Barta and Temple with polynomials for a Coulomb-plus-linear potential in a ball

(a) A particle in the unit ball, with ψ = 0 on the boundary, has H = −∇² + V with V = 4r − 1/r (ħ²/2m = 1). E₀ is its lowest energy with angular momentum ℓ = 1. Enclose E₀.
(b) As in (a), with V = 12r − 1/r.

Bounds are rounded outwards (lower ones down, upper ones up), the second level without V is rounded down, and energy variances are rounded up. Gaps and percentages come from the rounded numbers as printed.

(a) Writing ψ = rYf(r), with Y a spherical harmonic, makes f a radial function in 5 dimensions, with ∇²f = f″ + 4f′/r and weight r⁴.

If f > 0 inside, Barta's inequality gives E₀ ≥ inf U, where U = Hf/f.

For f = (1 − r)(1 − 2r/3) = 1 − 5r/3 + 2r²/3, Hf = 17/(3r) − 5 + 10r/3 − 20r²/3 + 8r³/3, and
  r(3 − 2r)(U − 153/8) = 17 − 443r/8 + 201r²/4 − 8r³ = (r − 5/8)²(444/17 − 8r) + (961/68)(r − 43/62)² ≥ 0
so E₀ ≥ 153/8 = 19.125.

Without V the second level of this sector is j² > 59, with j the second zero of the Bessel function of order 3/2. As for hydrogen, −(1/25)∇² − 1/r ≥ −(1/4)²/(1/25) = −25/16, which leaves 24/25 of the kinetic energy. As
  V + 1/r = 4r ≥ 0
H's second level is E₁ ≥ 1416/25 − 25/16 > 55 = ρ. If E₁ ≥ ρ, then (H − E₀)(H − ρ) ≥ 0, so a state of mean energy η < ρ and variance σ² gives Temple's bounds η − σ²/(ρ − η) ≤ E₀ ≤ η.

For f = 1 − r − r²/2 + r³/2, (H − 21)f = 3/r − 15 + 33r/2 + 6r² − 25r³/2 + 2r⁴. Averaging over the normalized measure, ⟨rⁿ⟩ = 5/(n + 5). Then
  ‖f‖² = ⟨1 − 2r + 2r³ − 3r⁴/4 − r⁵/2 + r⁶/4⟩ = 1 − 5/3 + 5/4 − 5/12 − 1/4 + 5/44 = 1/33
  (f, (H − 21)f) = ⟨3/r − 18 + 30r − 3r²/2 − 137r³/4 + 79r⁴/4 + 29r⁵/4 − 29r⁶/4 + r⁷⟩ = 15/4 − 18 + 25 − 15/14 − 685/32 + 395/36 + 29/8 − 145/44 + 5/12 = −205/22176
  ‖(H − 21)f‖² = ⟨9/r² − 90/r + 324 − 459r + 69r²/4 + 585r³ − 873r⁴/2 − 84r⁵ + 721r⁶/4 − 50r⁷ + 4r⁸⟩ = 15 − 225/2 + 324 − 765/2 + 345/28 + 2925/8 − 485/2 − 42 + 3605/44 − 125/6 + 20/13 = 2003/24024
so η = 21 + (−205/22176)/(1/33) = 13907/672 and σ² = (2003/24024)/(1/33) − (205/672)² < 2.66. Thus E₀ ≥ 13907/672 − 2.66/(55 − 13907/672) > 20.617.

So 20.617 ≤ E₀ ≤ 20.695, a gap of 0.39% of the kinetic energy (20.2). Numerically (uncertified) E₀ ≈ 20.6662. On the same scale the lower bounds 19.125 and 20.617 miss it by 7.6% and 0.24%, and the upper by 0.14%.

(b) For f = (1 − r)(1 − 2r/3) = 1 − 5r/3 + 2r²/3, Hf = 17/(3r) − 5 + 34r/3 − 20r² + 8r³, and
  r(3 − 2r)(U − 191/8) = 17 − 557r/8 + 335r²/4 − 24r³ = (r − 1/2)²(951/32 − 24r) + (961/32)(r − 35/62)² ≥ 0
so E₀ ≥ 191/8 = 23.875.

As for hydrogen, −(1/25)∇² − 1/r ≥ −(1/4)²/(1/25) = −25/16, which leaves 24/25 of the kinetic energy. As
  V + 1/r = 12r ≥ 0
H's second level is E₁ ≥ 1416/25 − 25/16 > 55 = ρ.

For f = 1 − r − r²/2 + r³/2, (H − 25)f = 3/r − 19 + 57r/2 − 37r³/2 + 6r⁴. Averaging over the normalized measure, ⟨rⁿ⟩ = 5/(n + 5). Then
  ‖f‖² = ⟨1 − 2r + 2r³ − 3r⁴/4 − r⁵/2 + r⁶/4⟩ = 1 − 5/3 + 5/4 − 5/12 − 1/4 + 5/44 = 1/33
  (f, (H − 25)f) = ⟨3/r − 22 + 46r − 35r²/2 − 169r³/4 + 155r⁴/4 + 13r⁵/4 − 49r⁶/4 + 3r⁷⟩ = 15/4 − 22 + 115/3 − 25/2 − 845/32 + 775/36 + 13/8 − 245/44 + 5/4 = 37/3168
  ‖(H − 25)f‖² = ⟨9/r² − 114/r + 532 − 1083r + 2805r²/4 + 739r³ − 2565r⁴/2 + 342r⁵ + 1369r⁶/4 − 222r⁷ + 36r⁸⟩ = 15 − 285/2 + 532 − 1805/2 + 14025/28 + 3695/8 − 1425/2 + 171 + 6845/44 − 185/2 + 180/13 = 1459/8008
so η = 25 + (37/3168)/(1/33) = 2437/96 and σ² = (1459/8008)/(1/33) − (37/96)² < 5.87. Thus E₀ ≥ 2437/96 − 5.87/(55 − 2437/96) > 25.187.

So 25.187 ≤ E₀ ≤ 25.386, a gap of 0.98% of the kinetic energy (20.4). Numerically (uncertified) E₀ ≈ 25.2781. On the same scale the lower bounds 23.875 and 25.187 miss it by 6.9% and 0.45%, and the upper by 0.53%.